Matching powers in a factorization for a five-term power-law potential in three dimensions

A particle in three dimensions has H = −∇² + V with V = 9r⁴ − 6r³ + 7r² − 14r − 2/r (ħ²/2m = 1). E₀ is its lowest energy. Choose the factorization so as to cancel as much of V as possible. Does it give E₀ exactly?

Bounds are rounded outwards (lower ones down, upper ones up). Percentages come from the rounded numbers as printed.

The ground state has no node, so work among radial states. Here ∇²ψ = ψ″ + 2ψ′/r, with weight r².

For real W(r), integrating ‖ψ′ + Wψ‖² by parts gives H = A†A + U, with A = d/dr + W and U = V + div W − W², where div W = W′ + 2W/r (it is enough to treat ψ that vanish near r = 0). As A†A ≥ 0, E₀ ≥ inf U, and a number lies under U if the difference can be written with no negative term. Take W = ar² + br + k, and cancel the coefficients in U of
  r⁴: 9 − a² = 0, take a = 3
  r³: −2ab − 6 = −6b − 6 = 0, so b = −1
  r²: −2ak − b² + 7 = 6 − 6k = 0, so k = 1

With W = 3r² − r + 1,
  div W = 12r − 3 + 2/r and W² = 9r⁴ − 6r³ + 7r² − 2r + 1
  U = −4
is constant. A annihilates χ = exp(−∫W), and χ = e^(−r³ + r²/2 − r) has finite energy. So E₀ = −4 exactly.

For comparison: the state ψ = e^(−a²r²/2) has ⟨rⁿ⁺²⟩/⟨rⁿ⟩ = (n + 3)/(2a²) and ⟨r⟩ = 2/(√π·a), and kinetic energy 3a²/2. So ⟨H⟩ = 3a²/2 + 135/(4a⁴) − 24/(√π·a³) + 21/(2a²) − 28/(√π·a) − 4a/√π, which has a minimum near a = 1.73, and a = 5/3 gives E₀ ≤ 25/6 + 2187/500 − 648/(125√π) + 189/50 − 84/(5√π) − 20/(3√π) < −3.8437. That is too high by 3.5% of the kinetic energy (4.41).